Delsarte–Yudin and Cohn–Woo three-point bounds for 34 particles on the sphere S³ with the Riesz repulsion 1/√r

N = 34 classical particles lie on the unit sphere in ℝ⁴, and r is the chord between two. The energy E sums 1/√r over all 561 pairs, and E₀ is its minimum.

Bounds are rounded outwards (lower ones down, upper ones up). The percentages that pairs and triples leave or close come from the printed bounds, and shares of the slack are rounded so that they add up.

With t = x·y = 1 − r²/2, a pair has f(t) = 1/(2 − 2t)^(1/4). The zonal polynomials of S³ are P₁ = t, P₂ = (4t² − 1)/3, P₃ = 2t³ − t, P₄ = (16t⁴ − 12t² + 1)/5, P₅ = (16t⁵ − 16t³ + 3t)/3, P₆ = (64t⁶ − 80t⁴ + 24t² − 1)/7, … By the addition theorem, each structure factor S_k = 1 + (1/17) Σ_pairs P_k(t) is a sum of squares. For h = Σ c_k P_k,
E = 578 c₀ − 17 h(1) + Σ_pairs (f − h) + 17 Σ_(k≥1) c_k S_k,
so E₀ ≥ 578 c₀ − 17 h(1) if h ≤ f and c₁, c₂, … ≥ 0.

Where should h touch f? The uniform moments are ⟨t^j⟩ = 0, 1/4, 0, 1/8, 0, 5/64, 0, … If S₁ to S_m vanished, a particle's 33 partners would have Σ t^j = 34⟨t^j⟩ − 1 = −1, 15/2, −1, 13/4, −1, 53/32, −1, … up to j = m. Rule m, the Gauss or Radau quadrature for these sums, puts w partners at each root t of a polynomial. As f's derivatives are nonnegative, its Hermite interpolant there is an h ≤ f. Each has c_k ≥ 0, and proves E₀ ≥ 17 Σ w f. The last column is the rule's own 1 + Σ w P_(m+1)(t), which no real configuration can make negative. All entries are calculated from the unrounded t and w.
m | polynomial | t (w) | f(t) | lower bound | S_(m+1)
1 | 33t + 1 | −1/33 (33) | 0.8346 | 468.2 | −10
2 | (t + 1)(64t − 13) | −1 (6.4), 0.203 (26.6) | 0.7071, 0.8900 | 479.38 | −10
3 | 58t² + 6t − 13 | −0.528 (15.76), 0.425 (17.24) | 0.7563, 0.9655 | 485.60 | −4.7
4 | (t + 1)(78t² − 14t − 13) | −1 (2.15), −0.328 (17.36), 0.508 (13.49) | 0.7071, 0.7833, 1.004 | 487.234 | −4.1
5 | 20t³ + 6t² − 8t − 1 | −0.746 (6.97), −0.119 (15.37), 0.565 (10.66) | 0.7315, 0.8177, 1.035 | 487.962 | −0.97
6 | (t + 1)(112t³ + 18t² − 42t − 3) | −1 (0.62), −0.664 (7.84), −0.070 (14.37), 0.574 (10.17) | 0.7071, 0.7403, 0.8267, 1.041 | 488.0398 | 2.3
At m = 7, 32t⁴ + 80t³ + 6t² − 30t − 3 has a root outside (−1, 1). Rule 6 has S₈ = 5.0, S₉ = −1.6, S₁₀ = −0.21, S₁₁ = 0.95, S₁₂ = 1.4. Imposing S_k ≥ 0 up to k = 22 gives 488.0602.

For an explicit h of degree 5, round the nodes to −0.75, −0.75, −0.1, −0.1, 0.55, 0.55 (doubled where h is tangent). Calculated unrounded and shown to 6 decimals, f's divided differences are
order 0: 0.73111, 0.73111, 0.821097, 0.821097, 1.02669, 1.02669
order 1: 0.104444, 0.13844, 0.186613, 0.316297, 0.570383
order 2: 0.052302, 0.074111, 0.199515, 0.390901
order 3: 0.033553, 0.096464, 0.294441
order 4: 0.048393, 0.15229
order 5: 0.079921
h = 0.73111 + 0.104444(t + 0.75) + 0.052302(t + 0.75)² + 0.033553(t + 0.75)²(t + 0.1) + 0.048393(t + 0.75)²(t + 0.1)² + 0.079921(t + 0.75)²(t + 0.1)²(t − 0.55)
= 0.840776 + 0.207819t + 0.120048t² + 0.110826t³ + 0.140302t⁴ + 0.079921t⁵
= 0.888325 + 0.288207 P₁ + 0.168956 P₂ + 0.095374 P₃ + 0.043844 P₄ + 0.014985 P₅.
Here f − h = (t + 0.75)²(t + 0.1)²(t − 0.55)² f⁽⁶⁾(ξ)/720 ≥ 0, h(1) = 1.499691 and E₀ ≥ 487.95.

Could real particles follow rule 6? Call its shells A, B, C, D. The polynomials ℓ_a = Σ ℓ_ak P_k that are 1 on shell a and 0 on the others are −0.0273 − 0.2545 P₁ − 0.2455 P₂ − 1.0182 P₃, 0.3392 − 0.1783 P₁ + 1.5074 P₂ + 2.0249 P₃, 0.3055 − 0.5876 P₁ − 2.2981 P₂ − 1.4049 P₃, 0.3825 + 1.0205 P₁ + 1.0361 P₂ + 0.3982 P₃. Sums of their products would be uniform averages, so a pair in shell c, at t, would carry 34 Σ ℓ_ak ℓ_bk P_k(t)/n_k − ℓ_a(1)δ_bc − ℓ_b(1)δ_ac triangles with the other sides a and b, where n_k = 1, 4, 9, 16 counts harmonics. The table uses the unrounded t and ℓ, and takes each triangle on one of its sides.
ab on c | Gram determinant | count
AA on A | −4 | 0.59
AB on A | −2.77 | −1.41
AC on A | −1.145 | 1.522
AD on A | −0.182 | −1.083
BB on A | −1.766 | 3.513
BC on A | −0.54 | −4.408
BD on A | −0.008 | 10.145
CC on A | −0.02 | 15.995
CD on A | −0.254 | 1.264
DD on A | −1.318 | −0.157
BB on B | −0.911 | −0.785
BC on B | 0.05 | 3.106
BD on B | 0.294 | 4.242
CC on B | 0.542 | 6.643
CD on B | 0.278 | 4.971
DD on B | −0.538 | 0.156
CC on C | 0.985 | 4.711
CD on C | 0.666 | 4.351
DD on C | 0.29 | 3.052
DD on D | 0.39 | 4.745
The count is negative for AB on A, AD on A, BC on A, DD on A and BB on B. The count is positive, although a negative determinant forbids the triangle, for AA on A, AC on A, BB on A, BD on A, CC on A, CD on A and DD on B.

For three distinct particles x, y, z let u = x·y, v = x·z, p = y·z − uv and q = (1 − u²)(1 − v²). The zonal polynomials of the azimuths about x become Q₀ = 1, Q₁ = p, Q₂ = (3p² − q)/2, Q₃ = (5p³ − 3pq)/2, Q₄ = (35p⁴ − 30p²q + 3q²)/8, Q₅ = (63p⁵ − 70p³q + 15pq²)/8, … Averaged over triples, M_k[i, j] = 32⟨u^i v^j Q_k⟩ + ⟨u^(i+j) (1 − u²)^k⟩ is positive semidefinite, by the same addition theorem, and the Gram determinant requires q ≥ p². A semidefinite program adds this up to total degree D, and interval arithmetic verifies its bound.
D | moments | nearest shells t (w) with w > 0.06, uncertified | lower bound | seconds
12 | 101 | …, −0.7 (5.8), −0.3 (5.6), −0.004 (10.6), 0.58 (9.6), 0.61 (0.3) | 488.0610 | 0.7
14 | 146 | …, −0.29 (5.5), −0.03 (9.4), 0.15 (1.3), 0.57 (7.8), 0.61 (2) | 488.0708 | 3.4
16 | 203 | …, −0.2 (7), 0.04 (7.6), 0.42 (0.4), 0.58 (9), 0.64 (0.5) | 488.0802 | 8.9

The best of 1000 numerical descents has, numerically, 8 kinds of site, with t from −0.918 to 0.628. Its verified energy gives 488.0802 ≤ E₀ ≤ 488.1191. Random positions average 504.51, so the correlation energy (the amount that the upper bound saves) is 16.39. Pairs alone leave 0.36% of the correlation energy. Triples close 1.4% of that at D = 12, 18.0% at D = 14 and 34.0% at D = 16, leaving 0.24%.

At D = 16 the gain over pairs (uncertified) falls to 22% without M₁, 50% without M₂, 46% without M₃ and 91% without M₅. It stays above 95% without any one of q ≥ p², M₀ and M₄. These tests don't cover the other constraints. S₁ to S₁₀ are 0, 0.00015, 0, 0.00035, 0, 0.014, 3.1, 2.6, 0.45, 0 in the relaxed optimum (where 0 means under 10⁻⁴) and 2.3×10⁻¹¹, 0.00018, 5.4×10⁻⁵, 0.0011, 0.011, 0.035, 3.5, 1.8, 0.18, 1.1 in the trial. On the trial, the certificate's slack comes from penalized triangles (46%), the S_k (15%), M₂ (9%), M₄ (8%), M₃ (6%) and smaller terms (16%). No pair's slack can exceed the gap, so interval bounds on it show that a ground state has every r ≥ 0.38.